Exactly solvable pieces for the spin-1/2 Heisenberg model on a partly diamond-decorated star lattice, J = (1/4, 1/2, 1)

Spins 1/2 sit on the infinite star lattice with each bond of one kind replaced by a bonded pair of sites, each joined to both its ends. Its 2D cell has twelve sites (A1 to A6, B1 to B6), and A5(−1,0) is A5 shifted by (−1,0) cells. Each cell's 21 bonds form three symmetry classes:
class 1, J₁ = 1/4: A1–A2, A1–A3, A2–A3, A4–A5(−1,0), A4–A6(−1,1), A5–A6(0,1) (original bonds, making triangles)
class 2, J₂ = 1/2: A1–B5, A1–B6, A2–B1, A2–B2, A3–B3, A3–B4, A4–B3, A4–B4, A5–B1, A5–B2, A6–B5, A6–B6 (making squares)
class 3, J₃ = 1: B1–B2, B3–B4, B5–B6 (making dimers)
H = Σ J Sᵢ·Sⱼ counts each bond once, with ħ = 1. Bound the ground-state energy per site, e.

Decimal bounds are rounded outwards (lower ones down, upper ones up). Gaps and percentages come from the printed numbers.

Let cₖ be the mean of ⟨S·S⟩ over class k. The classes have 1/2, 1 and 1/4 bonds per site, so e = (1/8)c₁ + (1/2)c₂ + (1/4)c₃. An operator inequality on a small piece, averaged over its symmetry copies, constrains c₁, c₂ and c₃ in any state. Minimizing e under such constraints gives a lower bound. A piece's sites are numbered as listed, and a sum of spins shares its letter with its quantum number.

Single bonds allow −3/4 ≤ c₁, c₂, c₃ ≤ 1/4, so e ≥ −21/32, with the optimum c = (−3/4, −3/4, −3/4).

Stars.
(a) On the two-arm star {B1, A2, B2}, K = S₂+S₃ and T = S₁+K give S₁·K = (1/2)T(T+1) − (1/2)K(K+1) − 3/8, with minimum −1 at (K, T) = (1, 1/2) (next 0 at (0, 1/2), then 1/2 at (1, 3/2)). Its bonds 1–2 (class 2) and 1–3 (class 3) give c₂ + c₃ ≥ −1, which the last optimum's −3/2 violates.
(b) On the three-arm star {A1, A2, A3, B5}, K = S₂+S₃+S₄ and T = S₁+K give S₁·K = (1/2)T(T+1) − (1/2)K(K+1) − 3/8, with minimum −5/4 at (K, T) = (3/2, 1) (next −3/4 at (1/2, 0), then 1/4 at (1/2, 1)). Its bonds 1–2, 1–3 (class 1) and 1–4 (class 2) give 2c₁ + c₂ ≥ −5/4, which the last optimum's −9/4 violates.
(c) The three-arm star {B1, A2, A5, B2} has the levels of (b). Its bonds 1–2, 1–3 (class 2) and 1–4 (class 3) give 2c₂ + c₃ ≥ −5/4, which the last optimum's −9/4 violates.
By (a), (b) and (c), e = (1/16)(c₂ + c₃) + (1/16)(2c₁ + c₂) + (3/16)(2c₂ + c₃) ≥ −1/16 − 5/64 − 15/64 = −3/8, now at c = (−1/2, −1/4, −3/4).

Simplices.
(d) On the triangle {A1, A2, A3}, T = S₁+S₂+S₃ gives S₁·S₂ + S₁·S₃ + S₂·S₃ = (1/2)T(T+1) − 9/8, with minimum −3/4 at T = 1/2 (next 3/4 at 3/2). Its three bonds of class 1 give 3c₁ ≥ −3/4, which the last optimum's −3/2 violates.
(e) The triangle {A5, B1, B2} has the levels of (d). Its bonds 1–2, 1–3 (class 2) and 2–3 (class 3) give 2c₂ + c₃ ≥ −3/4, which the last optimum's −5/4 violates.
By (d) and (e), e = (1/24)(3c₁) + (1/4)(2c₂ + c₃) ≥ −1/32 − 3/16 = −7/32, now at c = (−1/4, −1/2, 1/4).

Complete multipartite pieces gain nothing, as c = (−1/4, −1/2, 1/4) still satisfies the one inequality kept for these pieces: 4c₂ ≥ −2, from equal weights on the square {A1, A6, B5, B6} (opposite corners first).

Pieces with weighted inner bonds gain nothing, as c = (−1/4, −1/4, −1/4) has the same energy and satisfies the earlier ones and all 19 inequalities kept for these pieces, which aren't listed here.

Trial states give upper bounds.
Point the spins in a plane, with A1 at 0°, A2 at 120°, A3 at 240°, A4 at 240°, A5 at 120°, A6 at 0°, B1 at 0°, B2 at 240°, B3 at 0°, B4 at 120°, B5 at 120°, B6 at 240° in every cell. Then c₁ = (1/4)cos 120°, c₂ = (1/4)cos 120° and c₃ = (1/4)cos 120°, so e ≤ −7/64 < −0.1093.
Or isolate the bonds {A1, A2} and {A4, A5(−1,0)} and the bonds {B1, B2}, {B3, B4} and {B5, B6}, repeated in every cell, and leave the other two spins unpolarized. Rotation-averaged ground states make all other bonds vanish. So e ≤ (−2 × 3/16 − 3 × 3/4)/12 = −7/32 = −0.21875.

Each row keeps the pieces above it, except in the last column. Gaps run from the exact fractions above to the −7/32 of the product of pieces, relative to its magnitude.
pieces added | inequalities kept for these pieces (the strongest for each left side) | e ≥ | gap | e ≥ from these and single bonds
single bonds | 6 | −0.6563 | 200% | −0.6563
stars | 7 | −0.3750 | 71% | −0.3750
simplices | 2 | −0.2188 | 0% | −0.2188
complete multipartite pieces | 1 | −0.2188 | 0% | −0.5313
pieces with weighted inner bonds | 19 | −0.2188 | 0% | −0.2188
The last column also rests on:
  4c₂ + 2c₃ ≥ −3/2, from weights 2 (3–4) and 1 (1–3, 1–4, 2–3, 2–4) on the braced square {A1, A6, B5, B6}
  3c₁ + 2c₂ + c₃ ≥ −3/2, from weights 1 (1–2, 1–3, 1–4, 1–5, 2–3, 4–5) on the bow tie {A1, A2, A3, B5, B6}
  for complete multipartite pieces, e = (1/8)c₁ + (1/4)c₃ + (1/8)(4c₂) ≥ −3/32 − 3/16 − 1/4 = −17/32
  for pieces with weighted inner bonds, e = (5/48)(4c₂ + 2c₃) + (1/24)(3c₁ + 2c₂ + c₃) ≥ −5/32 − 1/16 = −7/32
Of the inequalities kept in all rows together, 21 aren't printed above, as no bound in the table needs them.

The bounds meet, so e = −7/32 and the product of pieces is an exact ground state. With e ≤ −7/32, single bonds and the lettered inequalities force c₁ = −1/4; −0.500 ≤ c₂ ≤ 0.000.

Varying J₂ alone also uses:
  5c₁ + 4c₂ + c₃ ≥ −5/2, from weights 2 (1–2, 1–3, 1–4, 1–5) and 1 (2–3, 4–5) on the bow tie {A1, A2, A3, B5, B6}
The bound is then a broken line:
J₂ | optimal c | e ≥
0 to 1/2 | (−1/4, 0, −3/4) | −7/32
1/2 to 11/20 | (−1/4, −1/4, −1/4) | −3/32 − (1/4)J₂
11/20 to 2 | (−3/20, −1/2, 1/4) | 7/160 − (1/2)J₂
From J₂ = 0 to 1/2 the bound equals the energy of the product of pieces, which is therefore a ground state there.